Carrying a lower bound's operators from one molecule to another: 2 electrons in 4 orbitals of TiH₄

TiH₄, tetrahedral at the metal. Bond lengths in Å: Ti–H5 1.73. We keep 2 electrons in 4 atom-centred combinations of RHF/def2-SVP orbitals, and freeze the other 24. They are 1 = sd(Ti→H5), 2 = s(H5), 3 = dz²(Ti), 4 = dx²−y²(Ti).

Let a_p and b_p remove an up and a down electron from orbital p, and E_pq = a_p†a_q + b_p†b_q. Then H = Σ h_pq E_pq + ½ Σ (pq|rs) (E_pq E_rs − δ_qr E_ps) is defined by these rounded integrals, with h_pq = h_qp and (pq|rs) = (qp|rs) = (rs|pq). Any others are set to zero. That can drop small repulsion integrals. With that and the rounding, this H is only a model of the active space. Energies are in millihartree.
h11 = −605, h22 = −930, h33 = −636, h44 = −636, h12 = −191
(11|11) = 525, (11|22) = 315, (11|33) = 536, (11|44) = 536, (22|22) = 661, (22|33) = 298, (22|44) = 298, (33|33) = 635, (33|44) = 580, (44|44) = 635
(12|12) = 15, (13|13) = 19, (14|14) = 19, (23|23) = 3, (24|24) = 3, (34|34) = 28
(11|12) = −13, (22|12) = 26, (33|12) = −17, (33|13) = 4, (33|23) = 2, (44|12) = −17, (44|13) = −4, (44|23) = −2
(14|34) = −4, (24|34) = −2

E₀ is the lowest energy of this finite-basis H for 2 electrons with total spin 0. ⟨H⟩ is linear in the moments γ_pq = ⟨E_pq⟩ and Γ(pq|rs) = ⟨E_pq E_rs⟩ − δ_qr γ_ps, the spin-free one- and two-electron reduced density matrices (RDMs). As H is real, we can take the state to be real, with γ_pq = γ_qp and Γ(pq|rs) = Γ(rs|pq) = Γ(qp|sr). Minimizing ⟨H⟩ over all values of the moments that meet a chosen set of necessary conditions is a semidefinite program, and gives a lower bound (the variational 2-RDM method, or bootstrap).

Our operators are the excitations E_pq, the triplet excitations M_pq = √6 b_p†a_q, the singlet pairs S_pq = b_q a_p + b_p a_q, the triplet pairs T_pq = √6 a_q a_p, the hole pairs S† and T†, and c_p = √2 a_p and c†. The square roots only clear fractions. Averaging a state over all directions of its spin leaves γ and Γ unchanged, so we always do so, for trial states too. Then γ and Γ determine the averages of our operators' products. Normal ordering gives
⟨E_pq†E_rs⟩ = δ_pr γ_qs + Γ(qp|rs)
⟨S_pq†S_rs⟩ = Γ(pr|qs) + Γ(ps|qr)
For holes, add 2δ_pq w_rs + 2δ_rs w_pq − δ_ps w_rq − δ_rq w_ps to each Γ(pq|rs), where w = δ − γ.

The N-representability conditions that we impose are:
- Sum rules, two for the number of electrons and one for the total spin: Σ γ_pp = 2, Σ_r Γ(pq|rr) = γ_pq and Σ_r Γ(pr|rq) = γ_pq.
- Box bounds: 0 ≤ γ_pp ≤ 2, 0 ≤ Γ(pp|qq) ≤ 4, and any other γ is within ±1 and Γ within ±2.
- ⟨A†A⟩ ≥ 0 for each single operator A above.
- The square O†O has ⟨O†O⟩ ≥ 0 for every real combination O of the operators in a chosen basis, so that their moment matrix ⟨A†B⟩ is positive semidefinite. It has a block for each type of operator, and the constant 1 counts as type E. Complete blocks give the P (S, T), Q (S†, T†) and G (E, M) conditions. With only two electrons, P alone would already be exact.

This H is small enough to diagonalize, so we do that first. To make a trial state, we take the main kets of the exact lowest state, and optimize and round their amplitudes. This trial state, which we don't normalize, gives an upper bound. In its kets, pq creates the singlet pair a_p†b_q† + a_q†b_p†, and pp creates a_p†b_p†.
ψ = 100|22⟩ + 90|12⟩ + 44|11⟩ − |33⟩ − |44⟩
Its energy is U ≈ −1488.460, and its correlation energy, counted from the determinant of its most occupied natural orbitals, is 15.8. The orbitals hold 0.71, 1.29, 0.00 and 0.00 electrons. By the gap we mean U minus the lower bound, and by a gain or loss a rise or fall of the lower bound. We also solve with complete blocks beforehand, and use that bound and E₀ to judge our progress and decide when to stop.

We start with an empty basis. The bound is then −2131.

At each step we look for single operators or small groups that would rule out the current minimizer, and shortlist them, mainly by cheap estimates that use ψ. We try each candidate by solving again, and keep the one that raises the bound most per operator. Those that we show or work through are picked afterwards: the winner, and a sample that favours large gains and violations. Choices are made before rounding, and ties or very near ties are broken arbitrarily. Gains, losses and computed bounds follow from the rounded gaps, so a very small gain or loss shows as zero. Moments, matrix entries, weights and other diagnostics are each rounded from unrounded values, so they can disagree in the last digits, or show as zero when small. Numbers are computed in floating point unless they are called proved. Proved bounds are rounded outwards, and the windows between them come from the printed numbers, as do percentages. By the minimizer we mean the optimal moments, taken near their analytic centre if they aren't unique.

In tables, O combines the new operators, and perhaps some already in the basis, so that its square has a negative average at the minimizer.

Steps 1 to 12, showing only what we keep:
step | gap | add | O | ⟨O†O⟩ | in ψ | gain
1 | 643 | S12†, S22† | S22† + 0.9 S12† | −10 | 0.2 | 247
2 | 396 | S11†, S33†, S44† | S22† + 0.9 S33† + 0.9 S44† + 0.8 S11† | −33 | 8.6 | 151
3 | 245.0 | S12, S22 | S12 − S22 | −3.8 | 0.01 | 84.4
4 | 160.6 | E14, E34, E43 | E14 − 0.9 E34 − 0.9 E43 | −10 | <0.1 | 48.9
5 | 111.7 | E24 | E24 − E34 | −3.7 | <0.01 | 15.8
6 | 95.9 | S11 | S11 − 0.5 S22 | −0.56 | 0.005 | 12.7
7 | 83.2 | S33 | S33 + 0.9 S11 | −3.0 | 0.21 | 10.5
8 | 72.7 | S44 | S44 + 0.9 S11 | −4.3 | 0.21 | 24.7
9 | 48.0 | S13 | S13 + S33 | −8.0 | <0.01 | 16.0
10 | 32.0 | S23 | S23 + S33 | −8.0 | <0.01 | 8.0
11 | 24.01 | S13† | S11† + S13† + 0.8 S12† | −4.2 | 1.4 | 21.79
12 | 2.224 | S23† | S12† + S23† + 0.8 S11† + 0.7 S13† | −0.90 | 0.069 | 2.183

With 18 operators added, the gap is 0.041. We stop here, and accept this gap against the 0.007 that complete blocks would leave. We try removing each operator in turn, and drop E14, E24, E34 and E43, which add little. The gap is then 0.041.

The dual solution is a certificate: it writes ⟨H⟩ as the bound plus nonnegative terms, such as weighted squares. A term's slack is its value in ψ, so the slacks add up to the gap and show where the bound, or ψ, falls short. In a tight certificate, an operator's square can therefore have a large weight only if the operator nearly annihilates ψ. A certificate's split into squares isn't unique, so squares that we quote in different places can come from different splits.

The sum-of-squares certificate for the conditions that we chose, rounded to rational numbers and verified in exact arithmetic, proves E₀ ≥ −1488.502. These are some of its main squares:
weight | operator | slack
152 | S11 − 0.32 S12 − 0.15 S22 + 0.03 S44 + … | 0.001
88 | S33 + 0.08 S44 + 0.03 S23 + … | 0.003
83 | S12† + 0.63 S22† + 0.62 S11† + 0.05 S23† + … | 0.020
15 | S22† − 0.44 S11† − 0.11 S23† − 0.08 S13† + … | 0.015
The operator S11 − 0.7 S12 takes an electron from the antibonding combination of sd(Ti→H5) and s(H5), φ1 − 0.7φ2 (where φ_p is orbital p), which holds only 0.04 electrons. So its square averages to only 0.051 in ψ, against 0.28 for S11 alone.
Since S33 takes an electron from the nearly empty dz²(Ti), it nearly annihilates ψ, and its square averages to only 0.0001 there.
The operator S12† + 0.7 S11† puts an electron into the bonding combination of s(H5) and sd(Ti→H5), φ2 + 0.7φ1, which already holds 1.96 electrons. So its square averages to only 0.057 in ψ, against 1.2 for S12† alone.

With the trial state, we have proved −1488.502 ≤ E₀ ≤ −1488.459, a window of 0.043, or 0.27% of ψ's correlation energy. Our earlier diagonalization gave E₀ ≈ −1488.467, so the lower bound is off by 0.035 and the upper by 0.008.

The next molecule: AlS⁻, with its nuclei 3.05 Å apart along z. We keep 2 electrons in 4 atom-centred combinations of RHF/cc-pVDZ orbitals, and freeze the other 28. They are 1 = sp(Al→S), 2 = sp(S→Al), 3 = px(Al), 4 = py(Al). We choose molecules whose active orbitals, when localized, have the same pattern of σ and π bonds, if any. We number each one's orbitals to match the last as well as we can, by their integrals and mean-field density, and carry each operator over by those numbers. H now has these integrals:
h11 = −288, h22 = −466, h33 = −236, h44 = −236, h12 = −113
(11|11) = 339, (11|22) = 234, (11|33) = 277, (11|44) = 277, (22|22) = 505, (22|33) = 192, (22|44) = 192, (33|33) = 298, (33|44) = 266, (44|44) = 298
(12|12) = 7, (13|13) = 20, (14|14) = 20, (23|23) = 2, (24|24) = 2, (34|34) = 16
(11|12) = 10, (22|12) = 8
(13|23) = −2, (14|24) = −2

As before, we first diagonalize H, solve with complete blocks, and make a trial state:
ψ = 50|12⟩ + 45|22⟩ + 24|11⟩
Its energy is U ≈ −656.554, and its correlation energy, counted from the determinant of its most occupied natural orbitals, is 17.7. The orbitals hold 0.81, 1.19, 0.00 and 0.00 electrons.

With the same 14 operators, the bound is −656.633 and the gap is 0.079. This is what removing some of them would lose, for the last H and for this one:
operator | loss before | loss now
S22 | 112.5 | 61.9
S23 | 20.03 | 0.000
S11† | 20.82 | 21.40
S13† | 3.10 | 0.000
S22† | 193.6 | 82.0
S23† | 2.183 | 0.000

We add nothing here, and accept this gap against the 0.073 that complete blocks would leave. We try removing each operator in turn, and drop S13, S23, S13† and S23†, which add little. The gap is then 0.079.

The sum-of-squares certificate for the conditions that we chose, rounded to rational numbers and verified in exact arithmetic, proves E₀ ≥ −656.633. These are some of its main squares:
weight | operator | slack
78 | S11 − 0.25 S12 − 0.25 S22 + 0.06 S33 + … | 0.002
58 | S33 + 0.06 S44 + … | 0.022
38 | S12† + 0.83 S22† + 0.67 S11† + … | 0.036
35 | S22 − 0.9 S12 | <0.0001
To see why S11 and S12 go together, note that S11|11⟩ = S12|12⟩. These kets have amplitudes 24 and 50 in ψ, so they cancel in S11 − 0.48 S12. Its square averages to 0 in ψ, against 0.30 for S11 alone.

With the trial state, we have proved −656.633 ≤ E₀ ≤ −656.554, a window of 0.079, or 0.45% of ψ's correlation energy. Our earlier diagonalization gave E₀ ≈ −656.627, so the lower bound is off by 0.006 and the upper by 0.073.

The next molecule: The singlet H₂MgSi (SMILES [MgH][SiH]), turned about its Mg–Si bond so that the dihedral H3–Mg–Si–H4 is 30° (from 93°). Bond lengths in Å: Mg–Si 2.45. We keep 2 electrons in 4 atom-centred combinations of RHF/6-31G* orbitals, and freeze the other 26. They are 1 = sp(Mg→Si), 2 = sp(Si→Mg), 3 = p(Si), 4 = p(Mg). H now has these integrals:
h11 = −518, h22 = −691, h33 = −529, h44 = −369, h12 = −214, h13 = 8, h14 = −23, h23 = −2, h24 = 36, h34 = −56
(11|11) = 322, (11|22) = 270, (11|33) = 215, (11|44) = 246, (22|22) = 471, (22|33) = 357, (22|44) = 198, (33|33) = 383, (33|44) = 173, (44|44) = 259
(12|12) = 13, (13|13) = 4, (14|14) = 35, (23|23) = 34, (24|24) = 3, (34|34) = 3
(11|12) = 29, (11|13) = −2, (11|14) = 4, (11|24) = −7, (11|34) = 3, (22|12) = 28, (22|14) = −12, (22|23) = −3, (22|24) = −10, (22|34) = 5, (33|12) = 6, (33|13) = 3, (33|14) = −10, (33|23) = −2, (33|24) = −7, (44|12) = 13, (44|13) = −6, (44|14) = 3, (44|23) = −6
(12|14) = −3, (12|24) = −2, (12|34) = 3, (13|14) = 5, (13|23) = 4, (14|23) = 9, (14|24) = 2, (14|34) = −3, (23|24) = 3

As before, we first diagonalize H, solve with complete blocks, and make a trial state:
ψ = 100|22⟩ + 93|12⟩ + 62|11⟩ − 8|33⟩ − 5|44⟩ − 4|34⟩ + 3|24⟩
Its energy is U ≈ −1251.191, and its correlation energy, counted from the determinant of its most occupied natural orbitals, is 7.1. The orbitals hold 0.80, 1.19, 0.01 and 0.00 electrons.

With the same 10 operators, the bound is −1982 and the gap is 731. This is what removing some of them would lose, for the last H and for this one:
operator | loss before | loss now
S11 | 24.59 | 52
S12 | 62.4 | 33
S22 | 61.9 | 23
S33 | 41.7 | 21
S44 | 41.7 | 40
S11† | 21.40 | 44
S33† | 0.033 | 3

Step 1. The gap is 731. We try 22 candidates.
Slack in each block or other part of the certificate, leaving out any that rounds to zero: box bounds 730, S† 1.
The off-diagonal moments that lower the minimizer's energy most, relative to ψ, are γ34 = 1 (0.00 in ψ; coefficient −112 in ⟨H⟩, counting every term with this moment), γ24 = −1 (0.02 in ψ; coefficient 72 in ⟨H⟩) and Γ(12|44) = −2.00 (0.00 in ψ; coefficient 26 in ⟨H⟩).
As a check, we then solve for each operator not yet in block S, with these gains: S13 → 44; S14 → 90; S23 → 16; S24 → 119; S34 → 87.
And for each not yet in block S†: S13† → 18; S14† → 111; S23† → 9; S24† → 71; S34† → 31.
The best of these is also the best of our candidates. We keep S24, which takes a singlet pair from sp(Si→Mg) and p(Mg). Note that S24|24⟩ = S12|12⟩. These kets have amplitudes 3 and 93 in ψ, so they cancel in S24 − 0.032 S12. Its square averages to less than 0.000001 in ψ, against 0.0012 for S24 alone. The new certificate has S24 in the square of S24 − 0.06 S12 + 0.04 S44 + …, with weight 138, and its cross terms with S24 supply −17 of the coefficient −24 of Γ(14|22) in ⟨H⟩.

Step 2. The gap is 612. We try 22 candidates, and show 8.
Terms with most slack, taking at most one from each block: 100(1 − γ34) has 100; 52(1 + γ24) has 53.
(a) The minimizer has Γ(33|34) = 2 (0.00 in ψ; coefficient 0 in ⟨H⟩) and Γ(13|33) = −2 (0.00 in ψ; coefficient 6 in ⟨H⟩). For A = E33, B = E34 and C = E31,
⟨A†A⟩ = γ33 + Γ(33|33) = 0.01
⟨A†B⟩ = γ34 + Γ(33|34) = 3, ⟨B†B⟩ = γ44 + Γ(34|43) = 0.00
⟨A†C⟩ = γ13 + Γ(13|33) = −3, ⟨B†C⟩ = γ14 + Γ(13|34) = 3, ⟨C†C⟩ = γ11 + Γ(13|31) = 0.80
So O = A − B + 0.9C has ⟨O†O⟩ = −16, against 0.6 in ψ.
Adding E31, E33 and E34 would constrain γ34, γ14, Γ(13|34), Γ(33|34) and 2 more, whose box-bound terms have slack 100 + 39 + 26 + 24 + 32 = 221. They gain 104.
(b) The minimizer has Γ(13|34) = 2 (0.00 in ψ; coefficient 0 in ⟨H⟩) and Γ(13|44) = 2 (0.00 in ψ; coefficient −12 in ⟨H⟩). For A = S34, B = S13 and C = S14,
⟨A†A⟩ = Γ(33|44) + Γ(34|43) = 0
⟨A†B⟩ = Γ(13|34) + Γ(14|33) = 4, ⟨B†B⟩ = Γ(11|33) + Γ(13|31) = 0
⟨A†C⟩ = Γ(13|44) + Γ(14|43) = 4, ⟨B†C⟩ = Γ(11|34) + Γ(13|41) = −3, ⟨C†C⟩ = Γ(11|44) + Γ(14|41) = 0
So O = A − 0.9B − 0.9C has ⟨O†O⟩ = −19, against less than 0.1 in ψ.
Adding S13, S14 and S34 would constrain Γ(14|32), Γ(14|23), Γ(13|34), Γ(14|33) and 15 more, whose box-bound terms have slack 36 + 36 + 26 + 26 + 204 = 328. They gain 275, and separately they gain 68, 39 and 88.
Gains from other candidates: E21, E33 and E34 → 74; S13 → 68; S34 → 88; S13† → 18; S23† → 9; S24† → 55.
We keep S13, S14 and S34. Note that S34|34⟩ = S11|11⟩. These kets have amplitudes −4 and 62 in ψ, so they cancel in S34 + 0.065 S11. Its square averages to less than 0.000001 in ψ, against 0.0020 for S34 alone. The new certificate has S34 in the square of S34 − 0.37 S13 − 0.13 S33 + 0.06 S11 + …, with weight 45, and its cross terms with S34 supply all of the coefficient 10 of Γ(13|14) in ⟨H⟩.

Step 3. The gap is 337. We try 22 candidates, and show 11.
Terms with most slack: 88(1 − γ34) has 88; 52(1 + γ24) has 53.
(a) The minimizer has γ24 = −1 (0.02 in ψ; coefficient 72 in ⟨H⟩), γ22 = 1.18, γ44 = 0.02, Γ(22|22) = 0.62, Γ(22|24) = 0.08, Γ(22|44) = 0.01 and Γ(24|42) = 0.01. For O = S22† − 0.9 S24†,
⟨O†O⟩ = [4 − 4γ22 + 2Γ(22|22)] + 0.81[2 − γ22 − γ44 + Γ(22|44) + Γ(24|42)] − 1.8[2Γ(22|24) − 2γ24] = 0.52 + 0.66 − 3.89 = −2.71, against 1.2 in ψ.
Adding S24† would constrain γ24, whose box-bound term has slack 53. It gains 52.
(b) The minimizer has Γ(22|23) = 2 (0.00 in ψ; coefficient −6 in ⟨H⟩), Γ(22|33) = 0 and Γ(23|32) = 0. For O = S23 − 0.9 S22,
⟨O†O⟩ = [Γ(22|33) + Γ(23|32)] + 1.62Γ(22|22) − 3.6Γ(22|23) = 0.00 + 1.00 − 7.20 = −6.20, against 1.0 in ψ.
Adding S23 would constrain Γ(12|33), Γ(23|42), Γ(12|43), Γ(13|22) and 2 more, whose box-bound terms have slack 36 + 16 + 12 + 12 + 16 = 92. It gains 165.
(c) The minimizer has Γ(23|42) = 2 (0.00 in ψ; coefficient 6 in ⟨H⟩), γ34 = 1 (0.00 in ψ; coefficient −112 in ⟨H⟩) and γ33 = 0.01. For O = E23 − E24,
⟨O†O⟩ = [γ33 + Γ(23|32)] + [γ44 + Γ(24|42)] − 2[γ34 + Γ(23|42)] = 0.01 + 0.03 − 6.00 = −5.96, against less than 0.01 in ψ.
Adding E23 and E24 would constrain γ34 and Γ(23|42), whose box-bound terms have slack 88 + 16 = 104. They gain 49.
Gains from other candidates: the constant and E34 → 53; E43 and E44 → 83; M33 and M34 → 86; M43 and M44 → 87; S23† → 10; S34† → 2; T13, T23 and T24 → 68; c3 and c4 → 86.
We keep S23, which takes a singlet pair from sp(Si→Mg) and p(Si). Since S23 takes an electron from the nearly empty p(Si), it nearly annihilates ψ, and its square averages to about 0 there. The new certificate has S23 in the square of S23 − 0.48 S13 − 0.12 S24 + 0.014 S14 + …, with weight 211, and its cross terms with S23 supply all of the coefficient 6 of Γ(12|43) in ⟨H⟩.

Steps 4 to 6, showing only what we keep:
step | gap | add | O | ⟨O†O⟩ | in ψ | gain
4 | 171.7 | M14, M23, M24 | M14 + M23 − M24 | −12 | <0.1 | 75.9
5 | 95.8 | M34 | M14 + M34 | −4.0 | 0.02 | 35.8
6 | 60.0 | M32 | M34 + 0.4 M32 | −1.0 | 0.62 | 35.1

With 10 operators added, the gap is 24.86. We stop here to keep the program small. We try removing each operator in turn, and drop S11†, S12†, S22†, S33† and S44†, which add little. The gap is then 24.86.

The sum-of-squares certificate for the conditions that we chose, rounded to rational numbers and verified in exact arithmetic, proves E₀ ≥ −1276.06. These are some of its main squares:
weight | operator | slack
292 | S14 − 0.39 S24 − 0.06 S13 − 0.03 S44 + … | 0.02
179 | S34 − 0.12 S33 − 0.12 S44 + 0.1 S12 + … | 1.4
164 | S12 − 0.57 S22 − 0.56 S11 − 0.1 S24 + … | 0.01
19 | M34 − 0.65 M23 + 0.35 M24 + 0.13 M32 | 1.1

With the trial state, we have proved −1276.06 ≤ E₀ ≤ −1251.19, a window of 24.87, or 3.5 times ψ's correlation energy. Our earlier diagonalization gave E₀ ≈ −1251.26, so the lower bound is off by 24.80 and the upper by 0.07.

Here is a summary, with the gap that each H has if we give it the final basis, or complete blocks:
molecule | gap at first | added | dropped | kept | gap then | with the final basis | with complete blocks
1 | 643 | 18 | 4 | 14 | 0.041 | 0.007 | 0.007
2 | 0.079 | 0 | 4 | 10 | 0.079 | 0.073 | 0.073
3 | 731 | 10 | 5 | 15 | 24.86 | 24.86 | 0.067